Cutting planes from counting electrons and coupling spins: 11 electrons in 8 orbitals of HC≡C···H···F with H1 1.17 Å from C2 and 1.33 Å from F

The reacting complex HC≡C···H···F, with H1 1.17 Å from C2 and 1.33 Å from F, in a straight line. It lies along z. Bond lengths in Å: C2–C3 1.19. We keep 11 electrons in 8 atom-centred combinations of ROHF/cc-pVDZ orbitals of the doublet, and freeze the other 12. They are 1 = s(F), 2 = s(H1), 3 = sp(C2→H1), 4 = pz(F), 5 = px(F), 6 = py(F), 7 = py(C2), 8 = py(C3).

H = Σ h_pq E_pq + ½ Σ (pq|rs)(E_pq E_rs − δ_qr E_ps), where E_pq = a_p†a_q + b_p†b_q, and a and b annihilate up and down electrons. Our bounds are for this finite model, defined by these rounded integrals, with h_pq = h_qp, (pq|rs) = (qp|rs) = (rs|pq) and all others zero. Repulsion integrals under 3 were replaced by their mean field. All energies are in millihartree.
h11 = −7448, h22 = −4215, h33 = −3645, h44 = −6589, h55 = −6447, h66 = −6452, h77 = −3111, h88 = −2163, h12 = −176, h13 = −74, h14 = 160, h23 = −312, h24 = 45, h34 = 47, h67 = 12, h68 = −12, h78 = −141
(11|11) = 918, (11|22) = 416, (11|33) = 251, (11|44) = 875, (11|55) = 855, (11|66) = 856, (11|77) = 211, (11|88) = 143, (22|22) = 851, (22|33) = 500, (22|44) = 410, (22|55) = 389, (22|66) = 388, (22|77) = 374, (22|88) = 211, (33|33) = 797, (33|44) = 246, (33|55) = 241, (33|66) = 241, (33|77) = 624, (33|88) = 319, (44|44) = 912, (44|55) = 798, (44|66) = 799, (44|77) = 207, (44|88) = 142, (55|55) = 862, (55|66) = 778, (55|77) = 205, (55|88) = 141, (66|66) = 864, (66|77) = 206, (66|88) = 141, (77|77) = 645, (77|88) = 365, (88|88) = 636
(12|12) = 7, (14|14) = 173, (15|15) = 171, (16|16) = 172, (23|23) = 13, (24|24) = 13, (25|25) = 4, (26|26) = 4, (27|27) = 4, (37|37) = 82, (38|38) = 5, (45|45) = 44, (46|46) = 44, (56|56) = 42, (78|78) = 7
(11|13) = 23, (11|14) = −40, (11|23) = −12, (11|24) = 29, (11|34) = −13, (11|67) = −3, (11|68) = 3, (11|78) = −3, (22|12) = −31, (22|13) = −6, (22|14) = −80, (22|23) = 10, (22|24) = −31, (22|34) = 4, (22|67) = 3, (22|78) = −11, (33|12) = −24, (33|14) = −34, (33|23) = −5, (33|24) = −5, (33|34) = −10, (33|67) = −4, (33|78) = −18, (44|12) = 6, (44|13) = 20, (44|23) = −12, (44|24) = 34, (44|34) = −12, (44|67) = −3, (44|68) = 3, (44|78) = −3, (55|13) = 20, (55|14) = −12, (55|23) = −10, (55|24) = 26, (55|34) = −11, (55|67) = −3, (55|68) = 3, (55|78) = −3, (66|13) = 20, (66|14) = −12, (66|23) = −10, (66|24) = 27, (66|34) = −11, (66|67) = −3, (66|68) = 3, (66|78) = −3, (77|12) = −15, (77|14) = −24, (77|23) = −14, (77|24) = −4, (77|34) = −5, (77|67) = −6, (77|78) = −3, (88|12) = −6, (88|14) = −12, (88|23) = −3, (88|67) = −3, (88|78) = −4
(12|14) = 13, (12|23) = −3, (13|14) = −3, (14|23) = 4, (14|24) = 19, (14|34) = 3, (15|25) = 6, (15|35) = 5, (15|45) = 5, (16|26) = 6, (16|27) = 3, (16|36) = 5, (16|37) = 4, (16|46) = 5, (24|34) = −3, (26|37) = 3, (37|38) = −13

How far can a lower bound on the energy E of the lowest doublet be raised by linear inequalities that can be derived by hand, with no new matrix conditions? The variational 2-RDM (two-electron reduced density matrix) lower bound, or bootstrap, is a semidefinite program. Its unknowns are the one- and two-body moments (expectation values), and it minimizes ⟨H⟩ under conditions that the true state meets. The moments that it finds, the minimizer, need not be those of any state. They can be taken real, and averaged over spin rotations and the changes of orbitals' signs that leave H unchanged. For an open shell, averaging over rotations makes the program smaller but the bound weaker. We start with the sum rules ⟨N⟩ = 11, ⟨E_pq N⟩ = 11⟨E_pq⟩ and ⟨S²⟩ = ¾, and with ⟨O†O⟩ ≥ 0 for every O that removes two electrons (the P condition), adds two (Q) or moves one (G). At each step we try several further conditions, and keep the cheapest that gains at least three quarters as much as the best.

For orbital 1, say, α1 = a1†a1, β1 = b1†b1, α1′ = 1 − α1, n1 = E11, m1 = 2 − n1, q1 = n1 − 1, S1 is its spin, and z1 and s1 project on zero and single occupation. A configuration lists the number of electrons in each orbital. The upper bound comes from a truncated configuration-interaction (CI) trial state, here CISD (up to two electrons moved from 21112211), at −35673.257. Its main configurations, with their weights rounded down, are 21112211 32.4%, 20212211 14.6%, 21112220 10.2%, 20122211 6.8%, 22012211 6.7%, 21112202 5.9%. We build several such states with the help of full CI, which is affordable here, and pick one with a small error. Full CI also guides the search, by showing how much is left to gain. Numbers are computed in floating point unless they are called proved. Proved bounds are rounded outwards. Unproved energies and gains can be off by 1 in their last digit, as we round them so that they add up. Working uses the printed numbers, an expectation value given without working uses the unrounded moments, and a 0 may be a small number rounded.

Step 1. P, Q and G give −35699.819, which leaves a gap of 26.562. We show a few of the moments, rounded, in units of 10⁻³. We mostly pick ones that differ a lot from the trial state's, or that a test below depends on.
moment | meaning | trial state | minimizer
q4 | excess electrons in pz(F) | 140 | 459
q7 | excess electrons in py(C2) | 91 | −185
q8 | excess electrons in py(C3) | −90 | −231
q2q4 | excess electrons in s(H1) times excess electrons in pz(F) | −111 | −222
S3·S4 | spin correlation of sp(C2→H1) and pz(F) | 80 | 30
E21 | an electron from s(F) to s(H1) | 197 | 235
E42 | an electron from s(H1) to pz(F) | −381 | −434
Against the trial state, the minimizer changes the terms of H that move no electrons by −64.73. Among the others, it saves most on moving an electron from s(H1) to pz(F) (−25.57), then an electron from s(F) to s(H1) (−19.23), then an electron from sp(C2→H1) to pz(F) (−17.35).

To find the numbered tests, we scan thousands of simple inequalities at the minimizer, and pick a few that it breaks, favouring short ones with a large estimated gain.

(1) X = −q7 − q8, or 2 less the electrons in py(C2) and py(C3), takes integer values, so X² ≥ X.
⟨X⟩ = ⟨−q7 − q8⟩ = −(−185) − (−231) = 416
⟨X²⟩ = ⟨2 − s7 − s8 + 2 q7q8⟩ = 2000 − 597 − 652 + 2(−179) = 393
⟨½X(X − 1)⟩ = ½(393) − ½(416) = −11.5, which is impossible. The trial state gives 1.3.

(2) X = α2 + α3 + α4 − α1′ − 1 takes integer values, so X(X − 1) ≥ 0.
⟨½X(X − 1)⟩ = ⟨1 + 2 α1′ − α2 − α3 − α4 − α1′α2 − α1′α3 − α1′α4 + α2α3 + α2α4 + α3α4⟩ = 1000 + 2(24) − 376 − 645 − 729 − 24 − 20 − 22 + 67 + 206 + 484 = −11, which is impossible. The trial state gives 0.4.

A triangle inequality says that the probabilities of an occupation pattern on three spin orbitals and of its opposite have a nonnegative sum.
A condition's cost is its number of Lagrange multipliers: one for an equation or inequality, and r(r + 1)/2 for each spin block with r rows, which makes 6304 for P, Q and G. Its gain is the rise in the bound when we add it and solve again.
condition | cost | gain
(1) alone | 1 | 1.316
(2) alone | 1 | 3.096
(1) for every choice of orbitals | 28 | 1.316
all triangle inequalities | 1120 | 0.000
We keep (2) alone, and the gap falls to 23.466.

Step 2.
moment | meaning | trial state | minimizer
q4 | excess electrons in pz(F) | 140 | 517
q7 | excess electrons in py(C2) | 91 | −214
s4 | pz(F) singly occupied | 830 | 472
q2q4 | excess electrons in s(H1) times excess electrons in pz(F) | −111 | −236
E42 | an electron from s(H1) to pz(F) | −381 | −426

(3) X = α2 + α3 + α4 − α1′ − β6′ − 1 takes integer values, so X(X − 1) ≥ 0.
⟨½X(X − 1)⟩ = ⟨1 + 2 α1′ − α2 − α3 − α4 + 2 β6′ − α1′α2 − α1′α3 − α1′α4 + α1′β6′ + α2α3 + α2α4 − α2β6′ + α3α4 − α3β6′ − α4β6′⟩ = 1000 + 2(24) − 372 − 658 − 758 + 2(36) − 24 − 21 − 23 + 0 + 71 + 220 − 17 + 516 − 27 − 35 = −8, which is impossible. The trial state gives 0.6.

(4) X = m5 − q7 − q8, or 4 less the electrons in px(F), py(C2) and py(C3), takes integer values, so X² ≥ X.
⟨X⟩ = ⟨m5 − q7 − q8⟩ = 0 − (−214) − (−244) = 458
⟨X²⟩ = ⟨2 + m5 + 2 z5 − s7 − s8 − 2 m5q7 − 2 m5q8 + 2 q7q8⟩ = 2000 + 0 + 2(0) − 575 − 647 − 2(0) − 2(0) + 2(−169) = 440
⟨½X(X − 1)⟩ = ½(440) − ½(458) = −9, which is impossible. The trial state gives 1.3.

condition | cost | gain
(3) alone | 1 | 0.347
(4) alone | 1 | 0.027
(1) alone | 1 | 0.599
(1) for every choice of orbitals | 28 | 0.599
(4) for every choice of orbitals | 56 | 0.027
We keep (1) alone, and the gap falls to 22.867.

Step 3.
moment | meaning | trial state | minimizer
q4 | excess electrons in pz(F) | 140 | 515
s4 | pz(F) singly occupied | 830 | 475
q2q4 | excess electrons in s(H1) times excess electrons in pz(F) | −111 | −236
S3·S4 | spin correlation of sp(C2→H1) and pz(F) | 80 | 25
E42 | an electron from s(H1) to pz(F) | −381 | −429

(5) X = α2 + α3 + α4 − α1′ − α6′ − 1 takes integer values, so X(X − 1) ≥ 0.
⟨½X(X − 1)⟩ = ⟨1 + 2 α1′ − α2 − α3 − α4 + 2 α6′ − α1′α2 − α1′α3 − α1′α4 + α1′α6′ + α2α3 + α2α4 − α2α6′ + α3α4 − α3α6′ − α4α6′⟩ = 1000 + 2(25) − 372 − 659 − 757 + 2(31) − 24 − 21 − 23 + 1 + 71 + 218 − 13 + 517 − 22 − 31 = −3, which is impossible. The trial state gives 0.6. Mixing in 3/3.6 ≈ 83% of the trial state would repair it, so alone it can close at most that much of the gap.

condition | cost | gain
(5) alone | 1 | 0.165
(3) alone | 1 | 0.301
(4) for every choice of orbitals | 56 | 0.000
We keep (3) alone, and the gap falls to 22.566.

Step 4. The unit is now 10⁻⁴.
moment | meaning | trial state | minimizer
q4 | excess electrons in pz(F) | 1395 | 5152
s4 | pz(F) singly occupied | 8303 | 4743
q2q4 | excess electrons in s(H1) times excess electrons in pz(F) | −1110 | −2358
S5·S8 | spin correlation of px(F) and py(C3) | 0 | 36
E42 | an electron from s(H1) to pz(F) | −3813 | −4294
Against the trial state, the minimizer changes the terms of H that move no electrons by −62.51. Among the others, it saves most on moving an electron from s(H1) to pz(F) (−23.49), then an electron from s(F) to s(H1) (−21.25), then an electron from sp(C2→H1) to pz(F) (−19.98).

(6) X = α2 + α3 + α4 − α1′ − β5′ − 1 takes integer values, so X(X − 1) ≥ 0.
⟨½X(X − 1)⟩ = ⟨1 + 2 α1′ − α2 − α3 − α4 + 2 β5′ − α1′α2 − α1′α3 − α1′α4 + α1′β5′ + α2α3 + α2α4 − α2β5′ + α3α4 − α3β5′ − α4β5′⟩ = 10000 + 2(246) − 3717 − 6591 − 7576 + 2(159) − 241 − 208 − 228 + 2 + 715 + 2186 − 88 + 5168 − 132 − 157 = −57, which is impossible. The trial state gives 4.2.

(7) While px(F) holds one electron, the other orbitals have spin 0 or 1, to make ½ in all. Then S5·S = ½(S² + S5² − (S − S5)²) is ¾ or −¼. So S5·S ≤ ¾ s5.
⟨S5·S⟩ = ⟨¾ s5 + S1·S5 + S2·S5 + S3·S5 + S4·S5 + S5·S6 + S5·S7 + S5·S8⟩ = ¾(316) + 2 + 29 + 12 + 1 + 0 + 25 + 36 = 342
⟨¾ s5 − S5·S⟩ = ¾(316) − 342 = −105, which is impossible. The trial state gives 0.

condition | cost | gain
(6) alone | 1 | 0.689
(7) alone | 1 | 0.300
(5) alone | 1 | 0.004
(7) for every choice of orbitals | 8 | 0.300
(4) for every choice of orbitals | 56 | 0.000
all triangle inequalities | 1120 | 0.000
We keep (6) alone, and the gap falls to 21.877.

One more scan finds no promising inequality that differs much from the earlier tests, so we stop.

Erdahl's T1 condition is ⟨O†O + OO†⟩ ≥ 0 for any sum O of products of three annihilators. The three-body terms cancel. T2 is like T1, but for products of a creator followed by two annihilators. T2′ extends T2 by letting each of its two squares add its own single annihilators, on any of the same orbitals, to O.
These four additions cost 4, and close 18% of the gap. Leaving out each addition in turn would lose 0.039, 0.328, 0.987 and 0.689. For comparison, P, Q and G would leave 9.697 with all of T1 at a cost of 15792, or 5.792 with all of T2′ at a cost of 164856. On top of all of T2′, our inequalities would still gain 0.882, so it doesn't imply them all.

For the member of the multiplet with Sz = S, which S₊ annihilates, instead of the average over rotations, P, Q and G alone would cost 18200 and leave an energy gap of 14.291.

For the conditions that we kept, the Lagrange multipliers write H as a constant plus terms with nonnegative expectation values (a sum-of-squares certificate, too long to print). Rounding them and the trial state, checking in exact arithmetic and rounding the result outwards proves −35695.134 ≤ E ≤ −35673.256.
Evaluating the certificate in the trial state shows where the remaining gap is, rounded so as to add up: 4.649 in P, 3.976 in Q, 12.853 in G, 0.049 in (2), 0.088 in (1), 0.148 in (3) and 0.114 in (6). Full CI gives −35677.339, so 4.082 of the gap is the trial state's own error.